Sum-rule bounds on the frontier π polarizability of adenine

Adenine, C₅H₅N₅, has the SMILES Nc1ncnc2[nH]cnc12, whose order numbers its heavy atoms. It is held planar, with these (y, z) in Å: N1 (1.88, −1.70), C2 (0.63, −1.17), N3 (−0.43, −2.00), C4 (−1.66, −1.46), N5 (−2.01, −0.17), C6 (−0.93, 0.62), N7 (−0.88, 2.00), C8 (0.46, 2.34), N9 (1.26, 1.31), C10 (0.41, 0.22), H on N1 (1.98, −2.71), H on N1 (2.69, −1.10). The other hydrogens lie on the outer bisectors, with C–H = 1.09 Å and N–H = 1.01 Å. Ĥ is the Coulomb Hamiltonian of 8 of its 12 valence π electrons (62 electrons in all are frozen) in 8 orbitals: π₃² π₄² π₅² π₆² of Hartree–Fock (RHF) in 6-31G, and the 4 virtual π combinations closest to the STO-3G space. Its rounded integrals define a finite-basis problem, not the continuum one. Energies are in Eh, with totals counted from E(RHF) = −464.291 Eh. The Fock levels are π₃ −0.502 (29% on N5), π₄ −0.426, π₅ −0.377 (36% on N3), π₆ −0.315, π₇ 0.178 (27% on C2), π₈ 0.210 (32% on C6), π₉ 0.275 (32% on C8) and π₁₀ 0.427 (22% on C10). Percentages are uncertified weights of orbitals on atoms and, below, of vectors in excitations i → a of the RHF determinant (only the largest are listed).

ψ is the lowest of 1764 ¹A′ states (in Cs). An excited state n, at ω above it, has strength s = |⟨n|Z|ψ⟩|², where Z sums the electrons' coordinates. Bound α_zz = 2Σs/ω, and likewise α_yy, in atomic units, from the sums m_k = Σsωᵏ, which are expectation values in ψ, and a sharp floor under ω. Bounds are rounded outwards. Widths are taken from the printed bounds; other table entries, intermediate steps and diagnostics use unrounded values.

Z takes ψ into 1763 excited ¹A′ states, as 43% π₆ → π₇, 20% π₅ → π₈ and 9.3% π₄ → π₈. The lowest (51% π₆ → π₈) has ω ≥ Δ = 0.261. Both ψ and Δ come from an untimed diagonalization, and are then verified. The sums are m₀ = 7.63297, m₁ = 3.04848, m₂ = 1.30481 and m₃ = 0.626628. Putting every ω at Δ gives Unsöld's α_zz ≤ 2m₀/Δ = 15.266/0.261 ≈ 58.5. The mean is a₁ = m₁/m₀ = 0.39938, so by convexity α_zz ≥ 15.266/0.39938 ≈ 38.2. With the variance b₁² = m₂/m₀ − a₁² ≈ 0.01144, the worst case is a 2×2 matrix with elements a₁, b₁ and a* that has one level at Δ. That needs a* = 0.261 + 0.01144/(0.39938 − 0.261) ≈ 0.344, so α_zz ≤ 15.266/(0.39938 − 0.01144/0.3436) ≈ 42. From m₃ the true element is a₂ ≈ 0.8092, and 15.266/(0.39938 − 0.01144/0.8092) ≈ 39.62 is a lower bound again. In general the sums through m_2k fix k Lanczos steps, and α_zz = 2m₀/(a₁ − b₁²/(a₂ − b₂²/…)). As the derivatives of 1/ω alternate in sign, this is too low when cut off after a_k (Gauss), and too high when closed by the a* that puts a pole at Δ (Radau):
k | a_k | b_k | a* | α_zz ≥ | ≤ | width/middle
1 | 0.3994 | 0.1069 | 0.3436 | 38.2 | 41.7 | 8.8%
2 | 0.8092 | 0.3396 | 0.5088 | 39.62 | 40.21 | 1.5%
3 | 0.9881 | 0.4799 | 0.7414 | 39.87 | 40.02 | 0.38%
4 | 1.345 | 0.5811 | 0.8209 | 39.935 | 39.976 | 0.10%
5 | 1.571 | 0.6658 | 0.8517 | 39.951 | 39.963 | 0.030%

The 5 steps take 15 ms. At k = 2, Gauss puts the rounded strengths 7.200 at 0.373 and 0.433 at 0.835, and Radau 1.311 at 0.261, 6.174 at 0.413 and 0.147 at 1.043. The uncertified spectrum's main lines are 1.76 at 0.306 (78% π₆ → π₇), 1.69 at 0.389 (42% π₅ → π₈) and 1.76 at 0.409 (47% π₄ → π₈). Radau's pole at Δ gives 25% of its bound, but the real level only 0.51% of α_zz. The upper side has 42% of the unrounded slack. The oscillator strengths sum to 2m₁ = 6.10, against 8 active electrons.

Y takes ψ into 1763 excited ¹A′ states, as 29% π₅ → π₇, 27% π₆ → π₈ and 16% π₄ → π₉. The lowest (51% π₆ → π₈) has ω ≥ Δ = 0.261. Here m₀ = 7.625, so α_yy ≤ 15.25/0.261 ≈ 58.5, and then:
k | a_k | b_k | a* | α_yy ≥ | ≤ | width/middle
1 | 0.4367 | 0.1230 | 0.3471 | 34.9 | 38.8 | 11%
2 | 0.8183 | 0.3610 | 0.5376 | 36.46 | 37.16 | 1.9%
3 | 1.031 | 0.4514 | 0.6743 | 36.76 | 36.93 | 0.46%
4 | 1.464 | 0.5490 | 0.6426 | 36.820 | 36.857 | 0.10%

By each table's last row, the difference α_zz − α_yy lies in [3.094, 3.143], and its sign is settled at k = 2. At a frequency ν < 0.261, 2/ω becomes 1/(ω − ν) + 1/(ω + ν). At k = 5, the ν² coefficient of α_zz lies in [298.6, 300.8], and α_zz(ν) in:
ν | k = 1 | k = 2 | k = 5
0.078 | [39.7, 44.4] | [41.39, 42.29] | [41.863, 41.893]
0.16 | [45.5, 57.4] | [48.3, 51.6] | [49.63, 49.89]
0.23 | [57.1, 123.6] | [63.3, 88.6] | [68.4, 73.5]